Raising a lower bound with T1 and T2 operators, a few at a time: 8 electrons in 6 orbitals of methanesulfenic acid with its S–O bond stretched to 3.85 Å

Methanesulfenic acid (CH₄OS, SMILES CSO), with its S–O bond stretched from 1.66 to 3.85 Å. Bond lengths in Å: C–S 1.82. We keep 8 electrons in 6 localized RHF/cc-pVDZ orbitals, and freeze the other 26. Filled in the mean field: 1 = sp(O), 2 = σ(C–S), 3 = σ(S–O), 4 = p(S). Empty: 5 = σ*(S–O), 6 = σ*(C–S).

Let a_p and b_p remove an up and a down electron from orbital p, and E_pq = a_p†a_q + b_p†b_q. Then H = Σ h_pq E_pq + ½ Σ (pq|rs) (E_pq E_rs − δ_qr E_ps) is defined by these rounded integrals, with h_pq = h_qp and (pq|rs) = (qp|rs) = (rs|pq). Any others are set to zero. That can drop small repulsion integrals, apart from their mean field, which we add to h. With that and the rounding, this H is only a model of the active space. Energies are in millihartree.
h11 = −3208, h22 = −2820, h33 = −2515, h44 = −2410, h55 = −2524, h66 = −2017, h13 = −51, h14 = 1, h15 = 44, h23 = −11, h25 = −13, h26 = 181, h34 = −1, h35 = 122, h36 = 1, h56 = 20
(11|11) = 879, (11|22) = 131, (11|33) = 478, (11|44) = 137, (11|55) = 390, (11|66) = 129, (22|22) = 611, (22|33) = 231, (22|44) = 396, (22|55) = 289, (22|66) = 521, (33|33) = 397, (33|44) = 246, (33|55) = 368, (33|66) = 220, (44|44) = 477, (44|55) = 309, (44|66) = 368, (55|55) = 372, (55|66) = 276, (66|66) = 503
(13|13) = 67, (15|15) = 51, (23|23) = 9, (24|24) = 26, (25|25) = 12, (26|26) = 126, (34|34) = 10, (35|35) = 218, (36|36) = 7, (45|45) = 16, (46|46) = 19, (56|56) = 12
(11|13) = −3, (11|23) = 3, (11|25) = 3, (11|26) = −7, (11|35) = −282, (11|36) = 6, (11|56) = −8, (22|13) = 6, (22|15) = −7, (22|23) = −2, (22|26) = 27, (22|35) = 123, (22|36) = −7, (22|56) = 2, (33|13) = 7, (33|15) = −7, (33|23) = 3, (33|25) = 3, (33|26) = −33, (33|35) = −110, (33|36) = 2, (33|56) = −4, (44|13) = 7, (44|15) = −8, (44|26) = −77, (44|35) = 135, (44|36) = −2, (44|56) = 3, (55|13) = 6, (55|15) = −6, (55|23) = 2, (55|26) = −46, (55|35) = −30, (66|13) = 6, (66|15) = −6, (66|23) = −2, (66|26) = 51, (66|35) = 112, (66|36) = −6, (66|56) = 3
(13|15) = −58, (13|35) = 2, (15|35) = −3, (23|25) = 10, (23|26) = −3, (23|36) = −7, (23|56) = −9, (24|46) = −19, (25|36) = −8, (25|56) = −11, (26|35) = −32, (26|36) = −2, (34|45) = 13, (35|36) = −5, (35|56) = 5, (36|56) = 9

E₀ is the lowest energy of this finite-basis H for 8 electrons with total spin 0. ⟨H⟩ is linear in the moments γ_pq = ⟨E_pq⟩ and Γ(pq|rs) = ⟨E_pq E_rs⟩ − δ_qr γ_ps, the spin-free one- and two-electron reduced density matrices (RDMs). As H is real, we can take the state to be real, with γ_pq = γ_qp and Γ(pq|rs) = Γ(rs|pq) = Γ(qp|sr). Minimizing ⟨H⟩ over all values of the moments that meet a chosen set of necessary conditions is a semidefinite program, and gives a lower bound (the variational 2-RDM method, or bootstrap).

Our operators are the excitations E_pq, the triplet excitations M_pq = √6 b_p†a_q, the singlet pairs S_pq = b_q a_p + b_p a_q, the triplet pairs T_pq = √6 a_q a_p, the hole pairs S† and T†, and c_p = √2 a_p and c†. The square roots only clear fractions. Averaging a state over all directions of its spin leaves γ and Γ unchanged, so we always do so, for trial states too. Then γ and Γ determine the averages of our operators' products, through ⟨a_p†a_q⟩ = γ_pq/2, ⟨a_p†b_r†b_s a_q⟩ = [2Γ(pq|rs) + Γ(ps|rq)]/6 and ⟨a_p†a_r†a_s a_q⟩ = [Γ(pq|rs) − Γ(ps|rq)]/6, and the same with a and b exchanged.

The N-representability conditions that we impose are:
- Sum rules, two for the number of electrons and one for the total spin: Σ γ_pp = 8, Σ_r Γ(pq|rr) = 7γ_pq and Σ_r Γ(pr|rq) = −2γ_pq.
- The square O†O has ⟨O†O⟩ ≥ 0 for every real combination O of the operators in a chosen basis, so that their moment matrix ⟨A†B⟩ is positive semidefinite. It has a block for each type of operator, and the constant 1 counts as type E. Complete blocks give the P (S, T), Q (S†, T†) and G (E, M) conditions.

For a cubic operator O, the three-body terms cancel in the anticommutator {O†, O} = O†O + OO†, which we take as its square. So ⟨{O†, O}⟩ ≥ 0 is one more condition on the same moments (Erdahl). Cubic operators in the basis get blocks of their own, with entries ⟨{A†, B}⟩. The blocks Ec and Ma hold the products E_pq c_r (spin 1/2) and M_pq a_r (spin 3/2), and if complete they give the T2 condition. Sc and Ta hold S_pq c_r (spin 1/2) and T_pq a_r (spin 3/2), and give T1. Not all are independent, as S_pq c_r + S_qr c_p + S_rp c_q = 0.

This H is small enough to diagonalize, so we do that first. To make a trial state, we take the main kets of the exact lowest state, and optimize and round their amplitudes. This trial state, which we don't normalize, gives an upper bound. In its kets, pq creates the singlet pair a_p†b_q† + a_q†b_p†, and pp creates a_p†b_p†.
ψ = 1000|11 22 33 44⟩ − 843|11 22 44 55⟩ + 156|11 22 35 44⟩ − 93|11 33 44 66⟩ + 79|11 44 55 66⟩ − 31|11 23 44 56⟩ − 24|11 22 34 55⟩ + 23|11 22 44 56⟩ − 21|13 22 44 55⟩ + 19|11 22 33 45⟩ − 17|11 22 33 66⟩ + 15|11 22 55 66⟩ − 15|11 35 44 66⟩ + 14|11 26 33 44⟩ − 14|11 26 44 55⟩ − 11|15 22 33 44⟩ − 9|11 26 35 44⟩ − 8|11 22 33 55⟩ − 8|22 33 44 55⟩ − 5|11 23 44 55⟩ − 3|11 22 35 66⟩ − 3|11 36 44 55⟩ − 2|11 23 44 66⟩ + 2|11 25 44 66⟩ − 2|11 33 45 66⟩ + 2|11 34 55 66⟩ + 2|13 44 55 66⟩
Its energy is U ≈ −13488.518, and its correlation energy, counted from its first ket, is 199. The orbitals hold 2.00, 1.98, 1.16, 2.00, 0.84 and 0.02 electrons. By the gap we mean U minus the lower bound, and by a gain or loss a rise or fall of the lower bound. We also use E₀ to judge our progress and decide when to stop.

We start with every linear and quadratic operator in the basis. The bound is then −13489.751.

At each step we look for single operators or small groups that would rule out the current minimizer, and shortlist them, mainly by cheap estimates that use ψ. We try each candidate by solving again, and keep the one that raises the bound most per operator. Those that we show or work through are picked afterwards: the winner, and a sample that favours large gains and violations. Choices are made before rounding, and ties or very near ties are broken arbitrarily. Gains, losses and computed bounds follow from the rounded gaps, so a very small gain or loss shows as zero. Moments, matrix entries, weights and other diagnostics are each rounded from unrounded values, so they can disagree in the last digits, or show as zero when small. Numbers are computed in floating point unless they are called proved. Proved bounds are rounded outwards, and the windows between them come from the printed numbers, as do percentages. By the minimizer we mean the optimal moments, taken near their analytic centre if they aren't unique.

The dual solution is a certificate: it writes ⟨H⟩ as the bound plus nonnegative terms, such as weighted squares. A term's slack is its value in ψ, so the slacks add up to the gap and show where the bound, or ψ, falls short. In a tight certificate, an operator's square can therefore have a large weight only if the operator nearly annihilates ψ. A certificate's split into squares isn't unique, so squares that we quote in different places can come from different splits. If a square averages to −v at the minimizer, forcing it up to zero should raise the bound by about kv²/2, where k is its stiffness. A new operator often gains more than that, since it allows other squares too. One extra solve gives the stiffness of every square: 1/k = gᵀ(∇²Φ)⁻¹g, where g is the gradient of that average with respect to the independent moments, and Φ = −μ Σ log det is the interior-point solver's barrier, summed over the blocks and scalar inequalities, at the central path's point with μ = gap/200.

Step 1. The gap is 1.233. We try 13 candidates, and show 6.
(a) The minimizer has Γ(66|66) = 0.0209 (0.0178 in ψ) and Γ(23|56) = 0.09 (0.05 in ψ; coefficient −18 in ⟨H⟩, counting every term with this moment). For A = M62a6 and B = M53a6,
⟨{A†, A}⟩ = 3γ66 − Γ(22|66) − 2Γ(26|62) − 3Γ(66|66) = 0.0020
⟨{A†, B}⟩ = −2Γ(23|56) − Γ(26|53) = −0.135, ⟨{B†, B}⟩ = 3γ55 − 2Γ(33|55) + Γ(33|66) − Γ(35|53) − Γ(36|63) − 2Γ(55|66) − Γ(56|65) = 2.40
So O = A + 0.06B has ⟨{O†, O}⟩ = −0.0056, against 0.0053 in ψ.
Adding M53a6 and M62a6 would give the enlarged matrix the lowest eigenvalue −0.0056, whose eigenvector's square has stiffness 15000, which suggests a gain of 0.24. They gain 0.186, though neither helps alone.
(b) The minimizer has Γ(66|66) = 0.0209 (0.0178 in ψ) and Γ(23|56) = 0.09 (0.05 in ψ; coefficient −18 in ⟨H⟩). For A = M62a6, B = M63a6 and C = M53a6,
⟨{A†, A}⟩ = 3γ66 − Γ(22|66) − 2Γ(26|62) − 3Γ(66|66) = 0.002
⟨{A†, B}⟩ = −Γ(23|66) − 2Γ(26|63) = 0.000, ⟨{B†, B}⟩ = 3γ66 − Γ(33|66) − 2Γ(36|63) − 3Γ(66|66) = 0.005
⟨{A†, C}⟩ = −2Γ(23|56) − Γ(26|53) = −0.135, ⟨{B†, C}⟩ = 3γ56 − 2Γ(33|56) − Γ(35|63) − 3Γ(56|66) = −0.07, ⟨{C†, C}⟩ = 3γ55 − 2Γ(33|55) + Γ(33|66) − Γ(35|53) − Γ(36|63) − 2Γ(55|66) − Γ(56|65) = 2.40
So O = A + 0.4B + 0.07C has ⟨{O†, O}⟩ = −0.0083, against 0.0043 in ψ.
Adding M53a6, M62a6 and M63a6 would give eigenvalue −0.0075 and stiffness 10000, so we expect 0.28. They gain 0.289, though none of them helps alone.
(c) For A = S24c6,
⟨{A†, A}⟩ = 4 − 2γ22 − 2γ44 − 2γ66 + 2Γ(22|44) + Γ(22|66) + 2Γ(24|42) + Γ(44|66) = −0.0015
So O = A has ⟨{O†, O}⟩ = −0.0015, against 0.0034 in ψ.
Adding S24c6 would give eigenvalue −0.0015 and stiffness 4400, so we expect 0.005. It gains 0.004.
Gains from other candidates: E32c2, E36c6 and E56c2 → 0.226; E32c2 and E56c2 → 0.077; M53a5, M53a6 and M62a6 → 0.276.
We keep M53a6, M62a6 and M63a6. To see why M62a6 and M53a6 go together, note that (M62a6)†|11 23 44 56⟩ = −(M53a6)†|11 22 44 55⟩. These kets have amplitudes −31 and −843 in ψ, so they cancel in the adjoint of M62a6 + 0.037 M53a6. Its square averages to 0.0044 in ψ, against 0.0083 for M62a6 alone. The new certificate has M53a6 in the square of M62a6 + 0.26 M63a6 + 0.06 M53a6, with weight 61, and its cross terms with M53a6 supply −15 of the coefficient −18 of Γ(23|56) in ⟨H⟩.

Step 2. The gap is 0.944. We try 31 candidates, and show 8.
Slack in each block or other part of the certificate, leaving out any that rounds to zero: E 0.27, M 0.14, S 0.09, S† 0.14, T† 0.05, Ma 0.25.
(a) The minimizer has Γ(55|66) = 0.026 (0.018 in ψ) and γ55 = 0.834 (0.838 in ψ). For A = M52a6,
⟨{A†, A}⟩ = 3γ55 − 2Γ(22|55) + Γ(22|66) − Γ(25|52) − Γ(26|62) − 2Γ(55|66) − Γ(56|65) = −0.0029
So O = A has ⟨{O†, O}⟩ = −0.0029, against 0.0011 in ψ.
Adding M52a6 would give eigenvalue −0.0032 and stiffness 1700, so we expect 0.009. It gains 0.011.
(b) The minimizer has Γ(66|66) = 0.0194 (0.0178 in ψ) and Γ(26|53) = −0.038 (−0.008 in ψ; coefficient −64 in ⟨H⟩). For A = M62a6, B = M63a6 and C = M62a5,
⟨{A†, A}⟩ = 3γ66 − Γ(22|66) − 2Γ(26|62) − 3Γ(66|66) = 0.007
⟨{A†, B}⟩ = −Γ(23|66) − 2Γ(26|63) = 0.0030, ⟨{B†, B}⟩ = 3γ66 − Γ(33|66) − 2Γ(36|63) − 3Γ(66|66) = 0.009
⟨{A†, C}⟩ = Γ(22|56) − Γ(25|62) − 3Γ(56|66) = −0.095, ⟨{B†, C}⟩ = Γ(23|56) − Γ(26|53) = 0.119, ⟨{C†, C}⟩ = 3γ66 + Γ(22|55) − 2Γ(22|66) − Γ(25|52) − Γ(26|62) − 2Γ(55|66) − Γ(56|65) = 2.48
So O = A − B + 0.1C has ⟨{O†, O}⟩ = −0.0080, against 0.013 in ψ.
Adding M62a5 would give eigenvalue −0.0050 and stiffness 5900, so we expect 0.074. It gains 0.144.
(c) The minimizer has Γ(55|66) = 0.026 (0.018 in ψ) and Γ(66|66) = 0.0194 (0.0178 in ψ). For A = M65a6, B = M63a6 and C = M53a6,
⟨{A†, A}⟩ = 3γ66 − Γ(55|66) − 2Γ(56|65) − 3Γ(66|66) = 0.0015
⟨{A†, B}⟩ = −Γ(35|66) − 2Γ(36|65) = −0.0067, ⟨{B†, B}⟩ = 3γ66 − Γ(33|66) − 2Γ(36|63) − 3Γ(66|66) = 0.009
⟨{A†, C}⟩ = −3Γ(35|65) = −0.03, ⟨{B†, C}⟩ = 3γ56 − 2Γ(33|56) − Γ(35|63) − 3Γ(56|66) = −0.09, ⟨{C†, C}⟩ = 3γ55 − 2Γ(33|55) + Γ(33|66) − Γ(35|53) − Γ(36|63) − 2Γ(55|66) − Γ(56|65) = 2.39
So O = A + 0.7B + 0.04C has ⟨{O†, O}⟩ = −0.0071, against 0.0012 in ψ.
Adding M65a6 would give eigenvalue −0.0045 and stiffness 860, so we expect 0.009. It gains 0.008.
Gains from other candidates: M22a3 → 0.076; M22a6 → 0.027; M33a5 → 0.022; M35a6 → 0.005; S22c6, S26c5 and S36c2 → 0.023.
We keep M62a5, which takes two electrons from σ(C–S) and σ*(S–O) and puts one into σ*(C–S).

Step 3. The gap is 0.800. We try 48 candidates, and show 5.
Terms with most slack, taking at most one from each block: the square of M62a6 + 0.07 M63a6 + 0.06 M53a6 + … with weight 87 has 0.27; the square of E26 + 0.54 E66 + 0.53 E22 − 0.48 + … with weight 99 has 0.15.
Gains from some candidates: E32c6, E52c2 and E56c6 → 0.020; M22a3 → 0.004; M25a6 → 0.020; M32a6 → 0.009; S22c5, S26c5 and S33c5 → 0.005.
A larger group can help where its members can't. So when progress is slow, we may also add many of a block's operators at once, and repeatedly drop those that the certificate needs least. Of the groups along the way that are small enough for one step (never over 14) and keep over 15% of the gain that the pruning starts with, we take the one that gains most per operator. Blocks that are hardly violated or lack fewer than four operators are left out. A dash means that the operators added gain too little to be worth pruning, or that pruning left no such group. In blocks Ec, Ma and Sc the pruning starts from only 64 of the missing operators.
block | lowest eigenvalue if complete | missing operators | gain from all | group left by pruning | its gain | per operator
Ec | −0.018 | 216 | 0.775 | E22c2, E22c6, E26c2, E26c6, E32c3, E32c5, E33c2, E35c2, E35c6, E36c5, E42c4, E44c6, E52c5 | 0.100 | 0.0077
Ma | −0.017 | 86 | 0.653 | M22a5, M23a6, M25a6, M33a5, M53a5, M62a3, M65a6 | 0.391 | 0.056
Sc | −0.018 | 90 | 0.542 | S44c2, S66c2 | 0.161 | 0.081
We keep S44c2 and S66c2.

Step 4. The gap is 0.639. We try 33 candidates, and show 4.
Gains from some candidates: E36c2, E52c6 and E56c2 → 0.004; M22a5 → 0.003; M52a6 → 0.010; S66c3 → 0.023.
We again add many operators at once and prune them. In blocks Ec, Ma and Sc the pruning starts from only 64 of the missing operators.
block | lowest eigenvalue if complete | missing operators | gain from all | group left by pruning | its gain | per operator
Ec | −0.015 | 216 | 0.614 | – | – | –
Ma | −0.019 | 86 | 0.527 | M22a5, M23a6, M25a6, M33a5, M43a4, M51a3, M52a3, M53a5, M62a3, M65a6 | 0.435 | 0.044
Sc | −0.017 | 88 | 0.381 | S22c5, S22c6, S44c6 | 0.100 | 0.033
We keep M22a5, M23a6, M25a6, M33a5, M43a4, M51a3, M52a3, M53a5, M62a3 and M65a6.

Step 5. The gap is 0.204. We try 31 candidates, and show 11.
The minimizer has Γ(35|66) = 0.0038 (0.0005 in ψ; coefficient 224 in ⟨H⟩) and Γ(33|66) = 0.0263 (0.0228 in ψ). For A = M65a6, B = M63a6, C = M63a5 and D = M53a6,
⟨{A†, A}⟩ = 3γ66 − Γ(55|66) − 2Γ(56|65) − 3Γ(66|66) = 0.00169
⟨{A†, B}⟩ = −Γ(35|66) − 2Γ(36|65) = −0.00276, ⟨{B†, B}⟩ = 3γ66 − Γ(33|66) − 2Γ(36|63) − 3Γ(66|66) = 0.0074
⟨{A†, C}⟩ = Γ(35|56) − Γ(36|55) + 3Γ(36|66) = −0.0003, ⟨{B†, C}⟩ = Γ(33|56) − Γ(35|63) − 3Γ(56|66) = −0.0049, ⟨{C†, C}⟩ = 3γ66 + Γ(33|55) − 2Γ(33|66) − Γ(35|53) − Γ(36|63) − 2Γ(55|66) − Γ(56|65) = 0.014
⟨{A†, D}⟩ = −3Γ(35|65) = −0.007, ⟨{B†, D}⟩ = 3γ56 − 2Γ(33|56) − Γ(35|63) − 3Γ(56|66) = −0.067, ⟨{C†, D}⟩ = −3Γ(56|56) = 0.004, ⟨{D†, D}⟩ = 3γ55 − 2Γ(33|55) + Γ(33|66) − Γ(35|53) − Γ(36|63) − 2Γ(55|66) − Γ(56|65) = 2.43
So O = A + 0.7B + 0.2C + 0.02D has ⟨{O†, O}⟩ = −0.00063, against 0.00032 in ψ.
Adding M63a5 would give eigenvalue −0.0029 and stiffness 2300, so we expect 0.010. It gains 0.019.
Other candidates:
add | lowest eigenvector of the enlarged matrix | eigenvalue −v | eigenvector's square in ψ | k | kv²/2 | gain
M22a6 | 0.6 M22a5 + 0.4 M43a4 + 0.4 M63a6 + 0.3 M22a6 + … | −0.00032 | 0.00028 | 51000 | 0.003 | 0.007
M32a6 | 0.7 M32a6 − 0.6 M63a6 − 0.2 M65a6 − 0.2 M33a5 + … | −0.0068 | 0.00059 | 1300 | 0.030 | 0.016
M43a6 | 0.7 M33a5 − 0.4 M43a4 + 0.4 M53a5 − 0.015 M43a6 + … | −0.00051 | 0.00067 | 18000 | 0.002 | 0.005
M44a6 | 0.6 M65a6 − 0.5 M63a6 + 0.5 M43a4 − 0.2 M44a6 + … | −0.00064 | 0.00022 | 5800 | 0.001 | 0.005
M45a6 | 0.7 M65a6 − 0.6 M63a6 + 0.4 M53a5 + 0.018 M45a6 + … | −0.0011 | 0.0013 | 4300 | 0.003 | 0.009
M52a6 | 0.7 M52a6 + 0.5 M22a5 + 0.5 M65a6 − 0.2 M53a5 + … | −0.0092 | 0.00069 | 540 | 0.023 | 0.013
M55a6 | 0.7 M65a6 + 0.6 M55a6 + 0.4 M33a5 − 0.1 M43a4 + … | −0.0059 | 0.00088 | 720 | 0.013 | 0.025
M64a5 | 0.7 M63a6 − 0.6 M53a5 − 0.2 M33a5 + 0.015 M64a5 + … | −0.00048 | 0.00066 | 15000 | 0.002 | 0.005
S22c6 | S66c2 − 0.3 S22c6 + … | −0.00045 | 0.00041 | 120000 | 0.012 | 0.015
S36c5 | S66c2 + 0.09 S36c5 + … | −0.00026 | 0.00050 | 47000 | 0.002 | 0.003
We keep M55a6, which takes two electrons from σ*(S–O) and σ*(C–S) and puts one into σ*(S–O). The new certificate has M55a6 in the square of M65a6 + 0.63 M53a5 − 0.53 M22a5 + 0.12 M55a6 + …, with weight 24, and its cross terms with M55a6 supply 17 of the coefficient 40 of γ56 in ⟨H⟩.

Step 6. The gap is 0.179. We try 30 candidates, and show 8.
(a) The minimizer has Γ(33|66) = 0.031 (0.023 in ψ) and Γ(23|63) = −0.0018 (0.0000 in ψ; coefficient −14 in ⟨H⟩). For A = M32a6, B = M65a6 and C = M63a6,
⟨{A†, A}⟩ = 3γ33 − 2Γ(22|33) + Γ(22|66) − Γ(23|32) − Γ(26|62) − 2Γ(33|66) − Γ(36|63) = 0.0029
⟨{A†, B}⟩ = −Γ(23|65) − 2Γ(25|63) = 0.0024, ⟨{B†, B}⟩ = 3γ66 − Γ(55|66) − 2Γ(56|65) − 3Γ(66|66) = 0.002
⟨{A†, C}⟩ = −3Γ(23|63) = 0.0054, ⟨{B†, C}⟩ = −Γ(35|66) − 2Γ(36|65) = −0.0027, ⟨{C†, C}⟩ = 3γ66 − Γ(33|66) − 2Γ(36|63) − 3Γ(66|66) = 0.007
So O = A − 0.9B − 0.7C has ⟨{O†, O}⟩ = −0.0073, against 0.0035 in ψ.
Adding M32a6 would give eigenvalue −0.0057 and stiffness 960, so we expect 0.016. It gains 0.011.
(b) The minimizer has γ66 = 0.0211 (0.0206 in ψ). For A = S66c2, B = S22c6 and C = S44c2,
⟨{A†, A}⟩ = 8 − 4γ22 − 8γ66 + 4Γ(22|66) + 4Γ(66|66) = 0.00295
⟨{A†, B}⟩ = 4γ26 − 4Γ(22|26) − 4Γ(26|66) = 0.00149, ⟨{B†, B}⟩ = 8 − 8γ22 − 4γ66 + 4Γ(22|22) + 4Γ(22|66) = 0.0053
⟨{A†, C}⟩ = 4Γ(46|46) = −0.152, ⟨{B†, C}⟩ = −4Γ(24|64) = −0.002, ⟨{C†, C}⟩ = 8 − 4γ22 − 8γ44 + 4Γ(22|44) + 4Γ(44|44) = 7.89
So O = A − 0.3B + 0.02C has ⟨{O†, O}⟩ = −0.00037, against 0.00051 in ψ.
Adding S22c6 would give eigenvalue −0.00037 and stiffness 150000, so we expect 0.010. It gains 0.012.
(c) The minimizer has Γ(22|55) = 1.666 (1.658 in ψ) and Γ(25|65) = 0.0020 (0.0000 in ψ; coefficient −22 in ⟨H⟩). For A = M52a6 and B = M65a6,
⟨{A†, A}⟩ = 3γ55 − 2Γ(22|55) + Γ(22|66) − Γ(25|52) − Γ(26|62) − 2Γ(55|66) − Γ(56|65) = 0.001
⟨{A†, B}⟩ = −3Γ(25|65) = −0.0059, ⟨{B†, B}⟩ = 3γ66 − Γ(55|66) − 2Γ(56|65) − 3Γ(66|66) = 0.002
So O = A + 0.9B has ⟨{O†, O}⟩ = −0.0080, against 0.0027 in ψ.
Adding M52a6 would give eigenvalue −0.0087 and stiffness 430, so we expect 0.016. It gains 0.011.
Gains from other candidates: M32a3 → 0.002; M45a6 → 0.002; M63a5 → 0.004; S66c3 → 0.009; S66c5 → 0.003.
We keep S22c6, which takes three electrons from σ(C–S) and σ*(C–S). Since S22c6 takes an electron from the nearly empty σ*(C–S), and its adjoint puts an electron into the nearly full σ(C–S), both nearly annihilate ψ, and its square averages to only 0.0048 there. The new certificate has S22c6 in the square of S66c2 − 0.19 S22c6 + …, with weight 46, and its cross terms with S22c6 supply 69 of the coefficient 102 of Γ(26|66) in ⟨H⟩.

Step 7. The gap is 0.167. We try 30 candidates, and show 8.
Terms with most slack: the square of E44 + 0.91 E22 + 0.81 E66 − 4.28 + … with weight 72 has 0.035; the square of M22a5 + 0.91 M63a6 + 0.6 M53a5 + 0.36 M33a5 + … with weight 61 has 0.019; the square of S66 + 0.45 S26 + 0.19 S35 − 0.1 S33 + … with weight 60 has 0.015.
(a) The minimizer has Γ(33|66) = 0.032 (0.023 in ψ) and Γ(23|63) = −0.0018 (0.0000 in ψ; coefficient −14 in ⟨H⟩). For A = M32a6, B = M65a6 and C = M63a6,
⟨{A†, A}⟩ = 3γ33 − 2Γ(22|33) + Γ(22|66) − Γ(23|32) − Γ(26|62) − 2Γ(33|66) − Γ(36|63) = 0.0029
⟨{A†, B}⟩ = −Γ(23|65) − 2Γ(25|63) = 0.0024, ⟨{B†, B}⟩ = 3γ66 − Γ(55|66) − 2Γ(56|65) − 3Γ(66|66) = 0.002
⟨{A†, C}⟩ = −3Γ(23|63) = 0.0053, ⟨{B†, C}⟩ = −Γ(35|66) − 2Γ(36|65) = −0.0027, ⟨{C†, C}⟩ = 3γ66 − Γ(33|66) − 2Γ(36|63) − 3Γ(66|66) = 0.007
So O = A − 0.9B − 0.7C has ⟨{O†, O}⟩ = −0.0072, against 0.0035 in ψ.
Adding M32a6 would give eigenvalue −0.0056 and stiffness 970, so we expect 0.015. It gains 0.010.
(b) The minimizer has γ66 = 0.02095 (0.02060 in ψ). For A = S66c2, B = S44c2 and C = S66c3,
⟨{A†, A}⟩ = 8 − 4γ22 − 8γ66 + 4Γ(22|66) + 4Γ(66|66) = 0.00306
⟨{A†, B}⟩ = 4Γ(46|46) = −0.1506, ⟨{B†, B}⟩ = 8 − 4γ22 − 8γ44 + 4Γ(22|44) + 4Γ(44|44) = 7.89
⟨{A†, C}⟩ = −4γ23 + 4Γ(23|66) = −0.0313, ⟨{B†, C}⟩ = 0, ⟨{C†, C}⟩ = 8 − 4γ33 − 8γ66 + 4Γ(33|66) + 4Γ(66|66) = 3.37
So O = A + 0.02B + 0.01C has ⟨{O†, O}⟩ = −0.00010, against 0.00018 in ψ.
Adding S66c3 would give eigenvalue −0.00025 and stiffness 190000, so we expect 0.006. It gains 0.009.
(c) The minimizer has Γ(22|55) = 1.667 (1.658 in ψ) and Γ(25|65) = 0.0019 (0.0000 in ψ; coefficient −22 in ⟨H⟩). For A = M52a6 and B = M65a6,
⟨{A†, A}⟩ = 3γ55 − 2Γ(22|55) + Γ(22|66) − Γ(25|52) − Γ(26|62) − 2Γ(55|66) − Γ(56|65) = 0.001
⟨{A†, B}⟩ = −3Γ(25|65) = −0.0058, ⟨{B†, B}⟩ = 3γ66 − Γ(55|66) − 2Γ(56|65) − 3Γ(66|66) = 0.002
So O = A + 0.9B has ⟨{O†, O}⟩ = −0.0078, against 0.0027 in ψ.
Adding M52a6 would give eigenvalue −0.0085 and stiffness 450, so we expect 0.016. It gains 0.010.
Gains from other candidates: M43a5 → 0.003; M45a6 → 0.002; M54a5 → 0.003; S33c6, S35c6 and S55c6 → 0.012; S44c6 → 0.007.
We keep M32a6, which takes two electrons from σ(C–S) and σ*(C–S) and puts one into σ(S–O). Since M32a6 takes an electron from the nearly empty σ*(C–S), and its adjoint puts an electron into the nearly full σ(C–S), both nearly annihilate ψ, and its square averages to only 0.0026 there. The new certificate has M32a6 in the square of M53a5 + 0.71 M43a4 + 0.25 M33a5 − 0.11 M62a6 − 0.08 M32a6 + …, with weight 49, and its cross terms with M32a6 supply −2.4 of the coefficient −12 of Γ(36|66) in ⟨H⟩.

Step 8. The gap is 0.157. We try 30 candidates, and show 11.
(a) The minimizer has γ66 = 0.02092 (0.02060 in ψ). For A = S66c2, B = S22c6, C = S44c2 and D = S66c3,
⟨{A†, A}⟩ = 8 − 4γ22 − 8γ66 + 4Γ(22|66) + 4Γ(66|66) = 0.00299
⟨{A†, B}⟩ = 4γ26 − 4Γ(22|26) − 4Γ(26|66) = 0.00101, ⟨{B†, B}⟩ = 8 − 8γ22 − 4γ66 + 4Γ(22|22) + 4Γ(22|66) = 0.0053
⟨{A†, C}⟩ = 4Γ(46|46) = −0.1490, ⟨{B†, C}⟩ = −4Γ(24|64) = −0.003, ⟨{C†, C}⟩ = 8 − 4γ22 − 8γ44 + 4Γ(22|44) + 4Γ(44|44) = 7.89
⟨{A†, D}⟩ = −4γ23 + 4Γ(23|66) = −0.0308, ⟨{B†, D}⟩ = −4Γ(23|26) = −0.012, ⟨{C†, D}⟩ = 0, ⟨{D†, D}⟩ = 8 − 4γ33 − 8γ66 + 4Γ(33|66) + 4Γ(66|66) = 3.37
So O = A − 0.2B + 0.02C + 0.01D has ⟨{O†, O}⟩ = −0.00021, against 0.00033 in ψ.
Adding S66c3 would give eigenvalue −0.00024 and stiffness 190000, so we expect 0.005. It gains 0.009.
(b) The minimizer has Γ(35|66) = 0.004 (0.000 in ψ; coefficient 224 in ⟨H⟩) and Γ(55|66) = 0.010 (0.018 in ψ). For A = S35c6, B = S33c6 and C = S55c6,
⟨{A†, A}⟩ = 4 − 2γ33 − 2γ55 − 2γ66 + 2Γ(33|55) + Γ(33|66) + 2Γ(35|53) + Γ(55|66) = 0.1112
⟨{A†, B}⟩ = −4γ35 + 4Γ(33|35) + 2Γ(35|66) = 0.6013, ⟨{B†, B}⟩ = 8 − 8γ33 − 4γ66 + 4Γ(33|33) + 4Γ(33|66) = 3.257
⟨{A†, C}⟩ = −4γ35 + 4Γ(35|55) + 2Γ(35|66) = −0.6940, ⟨{B†, C}⟩ = 4Γ(35|35) = −3.808, ⟨{C†, C}⟩ = 8 − 8γ55 − 4γ66 + 4Γ(55|55) + 4Γ(55|66) = 4.478
So O = A − 0.5B − 0.27C has ⟨{O†, O}⟩ = −0.0028, against 0.0019 in ψ.
Adding S33c6, S35c6 and S55c6 would give eigenvalue −0.0021 and stiffness 1800, so we expect 0.004. They gain 0.011, and separately they gain 0.000, 0.000 and 0.000.
Gains from other candidates: M32a5 → 0.004; M35a6 → 0.004; M43a6 → 0.004; M44a6 → 0.003; M45a6 → 0.004; M63a4 → 0.003; M63a5 → 0.007; S22c5 → 0.001; S44c6 → 0.008.
We keep S66c3, which takes three electrons from σ(S–O) and σ*(C–S).

Step 9. The gap is 0.148. We try 30 candidates, and show 10.
add | eigenvector | −v | in ψ | k | kv²/2 | gain
M22a6 | 0.7 M22a5 + 0.4 M43a4 − 0.4 M33a5 + 0.3 M22a6 + … | −0.00020 | 0.00016 | 110000 | 0.002 | 0.004
M35a6 | 0.6 M65a6 + 0.6 M33a5 + 0.4 M53a5 + 0.2 M35a6 + … | −0.00093 | 0.00042 | 1900 | 0.001 | 0.003
M43a5 | 0.6 M33a5 − 0.5 M43a4 + 0.4 M22a5 − 0.3 M43a5 + … | −0.00046 | 0.00051 | 7000 | 0.001 | 0.004
M43a6 | 0.6 M33a5 − 0.6 M43a4 + 0.5 M63a6 − 0.015 M43a6 + … | −0.00056 | 0.00069 | 5900 | 0.001 | 0.003
M43a6, M44a6, M63a5 | 0.6 M63a6 + 0.4 M44a6 + 0.4 M55a6 − 0.4 M53a5 + … | −0.0014 | 0.00036 | 2700 | 0.003 | 0.012
M45a6 | 0.6 M63a6 + 0.6 M55a6 − 0.4 M53a5 − 0.03 M45a6 + … | −0.0012 | 0.0014 | 1700 | 0.001 | 0.003
M62a4 | 0.5 M65a6 − 0.5 M43a4 − 0.5 M22a5 + 0.004 M62a4 + … | −0.000071 | 0.00016 | 480000 | 0.001 | 0.002
M63a4 | 0.7 M63a6 − 0.6 M53a5 − 0.4 M33a5 + 0.009 M63a4 + … | −0.00026 | 0.00032 | 19000 | 0.001 | 0.003
S44c6 | S66c2 − 0.3 S22c6 + 0.06 S44c6 + … | −0.00014 | 0.00018 | 650000 | 0.006 | 0.006
M63a5 | 0.7 M63a6 − 0.5 M53a5 + 0.4 M65a6 + 0.3 M63a5 + … | −0.00075 | 0.00041 | 7000 | 0.002 | 0.006
We keep S44c6, which takes three electrons from p(S) and σ*(C–S). The new certificate has S44c6 in the square of S66c2 − 0.23 S22c6 + 0.04 S44c6 + …, with weight 58, and its cross terms with S44c6 supply −20 of the coefficient −38 of Γ(24|64) in ⟨H⟩.

Step 10. The gap is 0.142. We try 31 candidates, and show 10.
(a) The minimizer has Γ(35|66) = 0.004 (0.000 in ψ; coefficient 224 in ⟨H⟩) and Γ(55|66) = 0.009 (0.018 in ψ). For A = S35c6, B = S33c6 and C = S55c6,
⟨{A†, A}⟩ = 4 − 2γ33 − 2γ55 − 2γ66 + 2Γ(33|55) + Γ(33|66) + 2Γ(35|53) + Γ(55|66) = 0.1110
⟨{A†, B}⟩ = −4γ35 + 4Γ(33|35) + 2Γ(35|66) = 0.6015, ⟨{B†, B}⟩ = 8 − 8γ33 − 4γ66 + 4Γ(33|33) + 4Γ(33|66) = 3.261
⟨{A†, C}⟩ = −4γ35 + 4Γ(35|55) + 2Γ(35|66) = −0.6942, ⟨{B†, C}⟩ = 4Γ(35|35) = −3.809, ⟨{C†, C}⟩ = 8 − 8γ55 − 4γ66 + 4Γ(55|55) + 4Γ(55|66) = 4.476
So O = A − 0.5B − 0.26C has ⟨{O†, O}⟩ = −0.0020, against 0.0020 in ψ.
Adding S33c6, S35c6 and S55c6 would give eigenvalue −0.0026 and stiffness 2000, so we expect 0.007. They gain 0.015, and separately they gain 0.000, 0.000 and 0.000.
(b) The minimizer has Γ(56|65) = −0.001 (−0.006 in ψ; coefficient 12 in ⟨H⟩) and Γ(35|66) = 0.004 (0.000 in ψ; coefficient 224 in ⟨H⟩). For A = M65a6, B = M63a6, C = M63a5 and D = M33a6,
⟨{A†, A}⟩ = 3γ66 − Γ(55|66) − 2Γ(56|65) − 3Γ(66|66) = 0.00173
⟨{A†, B}⟩ = −Γ(35|66) − 2Γ(36|65) = −0.00271, ⟨{B†, B}⟩ = 3γ66 − Γ(33|66) − 2Γ(36|63) − 3Γ(66|66) = 0.0072
⟨{A†, C}⟩ = Γ(35|56) − Γ(36|55) + 3Γ(36|66) = −0.0013, ⟨{B†, C}⟩ = Γ(33|56) − Γ(35|63) − 3Γ(56|66) = −0.0016, ⟨{C†, C}⟩ = 3γ66 + Γ(33|55) − 2Γ(33|66) − Γ(35|53) − Γ(36|63) − 2Γ(55|66) − Γ(56|65) = 0.011
⟨{A†, D}⟩ = −Γ(33|56) − 2Γ(35|63) = 0.0011, ⟨{B†, D}⟩ = 3γ36 − 3Γ(33|36) − 3Γ(36|66) = 0.0147, ⟨{C†, D}⟩ = −3Γ(36|56) = 0.001, ⟨{D†, D}⟩ = 3γ33 − 3Γ(33|33) − Γ(33|66) − 2Γ(36|63) = 0.093
So O = A + 0.6B + 0.2C − 0.1D has ⟨{O†, O}⟩ = −0.00049, against 0.00038 in ψ.
Adding M33a6 and M63a5 would give eigenvalue −0.0012 and stiffness 2700, so we expect 0.002. They gain 0.007, and separately they gain 0.003 and 0.006.
Gains from other candidates: M22a6 → 0.004; M23a5 → 0.002; M33a4 → 0.002; M44a6 → 0.003; M45a6 → 0.004; M63a4 → 0.003; S22c5 → 0.008; S33c6, S35c2 and S35c6 → 0.006.
We keep S22c5, which takes three electrons from σ(C–S) and σ*(S–O). Note that S22c6|11 22 44 56⟩ = S22c5|11 22 44 55⟩. These kets have amplitudes 23 and −843 in ψ, so they cancel in S22c6 + 0.027 S22c5. Its square averages to 0.0026 in ψ, against 0.0048 for S22c6 alone. The new certificate has S22c5 in the square of S66c2 − 0.46 S22c6 + 0.08 S44c6 − 0.009 S22c5 + …, with weight 54, and its cross terms with S22c5 supply 1.9 of the coefficient 4 of Γ(22|56) in ⟨H⟩.

Step 11. The gap is 0.134. We try 31 candidates, and show 7.
add | eigenvector | −v | in ψ | k | kv²/2 | gain
M24a6 | 0.6 M22a5 − 0.6 M65a6 + 0.3 M43a4 + 0.03 M24a6 + … | −0.000051 | 0.00010 | 860000 | 0.001 | 0.002
M32a5 | 0.8 M22a5 − 0.4 M33a5 + 0.3 M43a4 − 0.1 M32a5 + … | −0.00036 | 0.00017 | 21000 | 0.001 | 0.006
M33a4 | 0.8 M33a5 − 0.5 M43a4 − 0.2 M22a5 − 0.1 M33a4 + … | −0.00030 | 0.00033 | 16000 | 0.001 | 0.003
M44a6 | 0.6 M63a6 − 0.5 M43a4 + 0.3 M44a6 + 0.3 M55a6 + … | −0.00083 | 0.00034 | 3000 | 0.001 | 0.003
M45a6 | 0.6 M55a6 + 0.6 M63a6 − 0.4 M53a5 − 0.03 M45a6 + … | −0.0012 | 0.0012 | 1800 | 0.001 | 0.004
S22c3 | 0.9 S66c2 − 0.4 S22c6 + 0.07 S44c6 + 0.005 S22c3 + … | −0.000090 | 0.000059 | 630000 | 0.003 | 0.004
S33c6, S35c2, S35c6 | S35c6 − 0.2 S33c6 − 0.1 S22c6 + 0.07 S66c2 + … | −0.00082 | 0.00015 | 12000 | 0.004 | 0.008
We keep M32a5, which takes two electrons from σ(C–S) and σ*(S–O) and puts one into σ(S–O).

Step 12. The gap is 0.128. We try 37 candidates, and show 8.
(a) The minimizer has Γ(35|66) = 0.004 (0.000 in ψ; coefficient 224 in ⟨H⟩) and Γ(55|66) = 0.009 (0.018 in ψ). For A = S35c6, B = S33c6 and C = S55c6,
⟨{A†, A}⟩ = 4 − 2γ33 − 2γ55 − 2γ66 + 2Γ(33|55) + Γ(33|66) + 2Γ(35|53) + Γ(55|66) = 0.1109
⟨{A†, B}⟩ = −4γ35 + 4Γ(33|35) + 2Γ(35|66) = 0.6012, ⟨{B†, B}⟩ = 8 − 8γ33 − 4γ66 + 4Γ(33|33) + 4Γ(33|66) = 3.260
⟨{A†, C}⟩ = −4γ35 + 4Γ(35|55) + 2Γ(35|66) = −0.6948, ⟨{B†, C}⟩ = 4Γ(35|35) = −3.809, ⟨{C†, C}⟩ = 8 − 8γ55 − 4γ66 + 4Γ(55|55) + 4Γ(55|66) = 4.476
So O = A − 0.47B − 0.25C has ⟨{O†, O}⟩ = −0.0021, against 0.0020 in ψ.
Adding S33c6, S35c6 and S55c6 would give eigenvalue −0.0024 and stiffness 2100, so we expect 0.006. They gain 0.013, and separately they gain 0.000, 0.000 and 0.000.
(b) The minimizer has Γ(56|65) = −0.001 (−0.006 in ψ; coefficient 12 in ⟨H⟩) and Γ(35|66) = 0.004 (0.000 in ψ; coefficient 224 in ⟨H⟩). For A = M65a6, B = M63a6, C = M63a5 and D = M55a6,
⟨{A†, A}⟩ = 3γ66 − Γ(55|66) − 2Γ(56|65) − 3Γ(66|66) = 0.00174
⟨{A†, B}⟩ = −Γ(35|66) − 2Γ(36|65) = −0.00275, ⟨{B†, B}⟩ = 3γ66 − Γ(33|66) − 2Γ(36|63) − 3Γ(66|66) = 0.00709
⟨{A†, C}⟩ = Γ(35|56) − Γ(36|55) + 3Γ(36|66) = −0.00087, ⟨{B†, C}⟩ = Γ(33|56) − Γ(35|63) − 3Γ(56|66) = −0.00159, ⟨{C†, C}⟩ = 3γ66 + Γ(33|55) − 2Γ(33|66) − Γ(35|53) − Γ(36|63) − 2Γ(55|66) − Γ(56|65) = 0.0109
⟨{A†, D}⟩ = 3γ56 − 3Γ(55|56) − 3Γ(56|66) = −0.0015, ⟨{B†, D}⟩ = −2Γ(35|56) − Γ(36|55) = −0.0126, ⟨{C†, D}⟩ = 3Γ(36|56) = −0.0006, ⟨{D†, D}⟩ = 3γ55 − 3Γ(55|55) − Γ(55|66) − 2Γ(56|65) = 0.087
So O = A + 0.6B + 0.2C + 0.1D has ⟨{O†, O}⟩ = −0.00027, against 0.00033 in ψ.
Adding M63a5 would give eigenvalue −0.00057 and stiffness 8300, so we expect 0.001. It gains 0.004.
Gains from other candidates: M23a5 → 0.002; M43a5 → 0.003; M44a6 → 0.002; M45a6 → 0.002; M64a6 → 0.002; S22c3 → 0.003.
We keep S33c6, S35c6 and S55c6.

Step 13. The gap is 0.115. We try 30 candidates, and show 7.
Slack by part: E 0.030, M 0.011, S 0.008, S† 0.037, T† 0.005, Ma 0.013, Sc 0.011.
Terms with most slack: the square of E44 − 0.99 E26 + 0.89 E22 − 4.21 + … with weight 54 has 0.014; the square of S35† − 0.38 S11† + 0.21 S22† + 0.14 S26† + … with weight 130 has 0.014.
add | eigenvector | −v | in ψ | k | kv²/2 | gain
M33a4 | 0.8 M33a5 − 0.4 M43a4 + 0.2 M32a6 − 0.1 M33a4 + … | −0.00044 | 0.00037 | 14000 | 0.001 | 0.003
S22c3 | 0.9 S66c2 − 0.4 S22c6 + 0.3 S35c6 + 0.004 S22c3 + … | −0.000083 | 0.000078 | 760000 | 0.003 | 0.004
M33a4, M43a5 | 0.7 M33a5 − 0.5 M43a4 + 0.3 M63a6 − 0.3 M43a5 + … | −0.00073 | 0.00062 | 4400 | 0.001 | 0.008
M34a5, M43a5, M44a5 | 0.6 M44a5 + 0.5 M43a4 − 0.5 M33a5 + 0.3 M43a5 + … | −0.0011 | 0.00093 | 3000 | 0.002 | 0.007
M43a5 | 0.7 M43a4 − 0.5 M63a6 − 0.4 M33a5 + 0.3 M43a5 + … | −0.00045 | 0.00048 | 2100 | <0.001 | 0.002
M54a5 | 0.8 M33a5 − 0.4 M65a6 + 0.3 M53a5 − 0.1 M54a5 + … | −0.00029 | 0.00024 | 28000 | 0.001 | 0.003
M64a6 | 0.7 M65a6 + 0.5 M63a6 − 0.3 M43a4 − 0.2 M64a6 + … | −0.00048 | 0.00050 | 2300 | <0.001 | 0.001
We keep S22c3, which takes three electrons from σ(C–S) and σ(S–O).

Step 14. The gap is 0.111. We try 30 candidates, and show 7.
add | eigenvector | −v | in ψ | k | kv²/2 | gain
M34a5, M43a5, M44a5 | 0.6 M44a5 − 0.5 M33a5 + 0.5 M43a4 + 0.3 M43a5 + … | −0.0012 | 0.00091 | 3100 | 0.002 | 0.008
M44a6 | 0.7 M63a6 − 0.5 M43a4 + 0.3 M33a5 + 0.3 M44a6 + … | −0.00049 | 0.00023 | 3900 | <0.001 | 0.001
M54a5 | 0.8 M33a5 − 0.4 M65a6 + 0.3 M53a5 − 0.1 M54a5 + … | −0.00030 | 0.00023 | 29000 | 0.001 | 0.004
M63a5 | 0.6 M63a6 − 0.5 M53a5 − 0.4 M33a5 + 0.2 M63a5 + … | −0.00035 | 0.00024 | 15000 | 0.001 | 0.003
M64a6 | 0.7 M65a6 + 0.5 M63a6 − 0.3 M43a4 − 0.2 M64a6 + … | −0.00047 | 0.00051 | 2400 | <0.001 | 0.002
S35c2 | 0.8 S35c6 − 0.5 S66c2 − 0.2 S33c6 − 0.04 S35c2 + … | −0.00022 | 0.00026 | 33000 | 0.001 | 0.001
S56c3 | 0.9 S35c6 − 0.2 S66c2 − 0.2 S33c6 + 0.2 S56c3 + … | −0.00019 | 0.00018 | 43000 | 0.001 | 0.001
We keep M54a5, which takes two electrons from p(S) and σ*(S–O) and puts one into σ*(S–O).

Step 15. The gap is 0.107. We try 30 candidates, and show 10.
add | eigenvector | −v | in ψ | k | kv²/2 | gain
M11a5 | 0.6 M11a5 + 0.5 M33a5 + 0.4 M53a5 + 0.4 M22a5 + … | −0.000028 | 0.000029 | 1600000 | 0.001 | 0.002
M33a4 | 0.6 M43a4 − 0.4 M63a6 − 0.4 M33a5 + 0.2 M33a4 + … | −0.00038 | 0.00043 | 10000 | 0.001 | 0.002
M33a4, M44a6 | 0.5 M43a4 − 0.5 M63a6 − 0.4 M33a5 + 0.3 M53a5 + … | −0.00073 | 0.00048 | 3600 | 0.001 | 0.003
M43a5 | 0.5 M22a5 + 0.5 M33a5 − 0.4 M65a6 − 0.2 M43a5 + … | −0.00022 | 0.00024 | 39000 | 0.001 | 0.003
M43a5, M44a5 | 0.7 M44a5 + 0.4 M43a4 − 0.4 M53a5 + 0.3 M43a5 + … | −0.00058 | 0.00050 | 6000 | 0.001 | 0.005
M44a5 | 0.8 M44a5 − 0.5 M53a5 + 0.3 M43a4 − 0.2 M22a5 + … | −0.000063 | 0.000048 | 340000 | 0.001 | 0.002
M44a6 | 0.6 M63a6 − 0.6 M43a4 + 0.3 M33a5 + 0.3 M44a6 + … | −0.00041 | 0.00023 | 4100 | <0.001 | 0.001
M62a4 | 0.5 M22a5 + 0.5 M43a4 − 0.5 M65a6 − 0.003 M62a4 + … | −0.000038 | 0.00013 | 560000 | <0.001 | 0.001
S25c3 | 0.7 S35c6 − 0.6 S66c2 + 0.2 S22c6 + 0.07 S25c3 + … | −0.00013 | 0.00024 | 38000 | <0.001 | 0.000
S45c2 | S66c2 − 0.3 S22c6 + 0.09 S35c6 + 0.008 S45c2 + … | −0.00011 | 0.00015 | 100000 | 0.001 | 0.001
We keep M43a5, which takes two electrons from σ(S–O) and σ*(S–O) and puts one into p(S).

In tables, O combines the new operators, and perhaps some already in the basis, so that its square has a negative average at the minimizer.

Steps 16 and 17, showing only what we keep:
step | gap | add | O | ⟨{O†, O}⟩ | in ψ | gain
16 | 0.104 | M33a4 | (no short one found with round coefficients and a sizeable violation) | – | – | 0.002
17 | 0.102 | M22a6 | (no short one found with round coefficients and a sizeable violation) | – | – | 0.003

With 31 operators added, the bound is −13488.617 and the gap is 0.099. We stop here, because little is left to gain in this way.

To judge what completing one block would gain, we can add up kv²/2 over the negative eigenvectors that it would have at the last minimizer:
block | lowest eigenvalue | Σ kv²/2 | gain
Ec | −0.0054 | 0.038 | 0.074
Ma | −0.0015 | 0.006 | 0.023
Sc | −0.0016 | 0.004 | 0.022
Ta | 0.0002 | 0 | 0.000
Completing every cubic block would leave a gap of 0.025.

The sum-of-squares certificate for the conditions that we chose, rounded to rational numbers and verified in exact arithmetic, proves E₀ ≥ −13488.618. These are some of its main squares:
weight | operator | slack
231 | E26 − 0.22 E44 − 0.18 E22 + 0.97 + … | 0.008
50 | S33† + 0.84 S55† − 0.21 S26† + 0.1 S23† + … | 0.003
37 | E44 + 0.88 E22 + 0.85 E66 − 4.14 + … | 0.011
87 | M53a5 + 0.49 M43a4 + 0.44 M33a5 + 0.23 M63a6 + … | 0.004
82 | M22a5 − 0.27 M43a4 − 0.27 M65a6 + 0.25 M33a5 + … | 0.003
55 | S66c2 − 0.43 S22c6 + 0.38 S35c6 − 0.11 S33c6 + … | 0.007
Note that (S35c6)†|11 22 35 44⟩ = −(S33c6)†|11 22 44 55⟩. These kets have amplitudes 156 and −843 in ψ, so they cancel in the adjoint of S35c6 − 0.19 S33c6. Its square averages to 0.0010 in ψ, against 0.11 for S35c6 alone.

With the trial state, we have proved −13488.618 ≤ E₀ ≤ −13488.518, a window of 0.100, or 0.050% of ψ's correlation energy. Our earlier diagonalization gave E₀ ≈ −13488.542, so the lower bound is off by 0.076 and the upper by 0.024.